7 repelling beads joined by 10 springs

Classical beads a to g move in three dimensions. Each of the springs ab, ac, ad, bc, bd, be, cd, ce, ef, eg has the energy r²/2, and each of the 21 pairs of beads adds 1/r², r being their distance. Springs can cross. Enclose the lowest energy E₀.

Bounds are rounded outwards (lower ones down, upper ones up), the best c down, and energies in other dimensions up. Unless stated otherwise, gaps come from the printed bounds.

For any w > 0, 1/r² ≥ m(w) − wr²/2 with m = √(2w), and equality at w = 2/r⁴. Giving each pair a weight w leaves Σ m(w) plus a quadratic form in the positions, with the matrix Ω = L − L(w), where L is the springs' graph Laplacian and L(w) that of the weights. So Ω ⪰ 0 proves E₀ ≥ Σ m(w).

Equal weights. The degrees are 3, 4, 4, 3, 4, 1, 1, and det(λ − L) = λ(λ − 1)(λ − 4)(λ − 5)(λ³ − 10λ² + 27λ − 14). Its lowest nonzero root, 0.6766, must cover the eigenvalue 7w of L(w), so w = 0.09665 (rounded down) and E₀ ≥ 9.23.

Paths. There are 10, 7, 4 pairs at graph distances D = 1, 2, 3. Try w = c/D⁴. By Cauchy–Schwarz a pair's r² is at most D times the sum of r² along a shortest path, so it loads each spring there by c/D³, shared equally among such paths. The loads, divided by c, are
be ce ef eg: 1 + 3/8 + 2/27 = 1.4491
ab ac bd cd: 1 + (1/2)/8 + 1/27 = 1.0995
ad bc: 1
Loads up to 1 keep Ω ⪰ 0, so c ≈ 0.6901. The unrounded c gives m ≈ 1.1748, 0.2937, 0.1305 and E₀ ≥ 14.32. Testing Ω directly allows c = 0.7432, for 14.86.

Free weights. E is convex in the Gram matrix of the beads, so its minimum in 6 dimensions is easy to find, and its unrounded distances give the best w, here rounded down.
pairs | D | r | w | m | r in 3D
ab ac bd cd | 1 | 1.237 | 0.854 | 1.3069 | 1.24
ad | 1 | 1.164 | 1.08 | 1.4697 | 1.16
bc | 1 | 1.114 | 1.29 | 1.6062 | 1.11
be ce | 1 | 1.362 | 0.581 | 1.0780 | 1.36
ef eg | 1 | 1.347 | 0.607 | 1.1018 | 1.35
ae de | 2 | 2.257 | 0.077 | 0.3924 | 2.26
bf bg cf cg | 2 | 2.427 | 0.0576 | 0.3394 | 2.43
fg | 2 | 2.014 | 0.121 | 0.4919 | 2.00
af ag df dg | 3 | 3.288 | 0.0171 | 0.1849 | 3.11–3.47
Ω has the diagonal 0.101, 0.306, 0.306, 0.101, 1.47, 0.123, 0.123, and exact elimination finds only the positive pivots 0.101, 0.09, 0.03, 0.03, 0.007, 0.0008. So E₀ ≥ 16.037. Weights of 14 digits (<0.01 s) give 16.0535, and with the best of 150 descents in 3D,
16.0535 ≤ E₀ ≤ 16.0579.

Relative to the upper bound, the gap is 43% with equal weights, 11% with paths, 7.5% with the best c and 0.027% with free weights. The relaxed optimum spans 4 dimensions (numerically), with Σx² = 10.5, 2.03, 0.677, 0.621 along its principal axes. The trial has Σx² = 10.6, 2.68, 0.620. Of the gap, from unrounded values, 0.1% is the quadratic form Ω, and the tangents lose 99.9%, led by the row of af (99.0%). The best energies found in 1D (21.1417) and in 2D (16.4304) obey the same bound.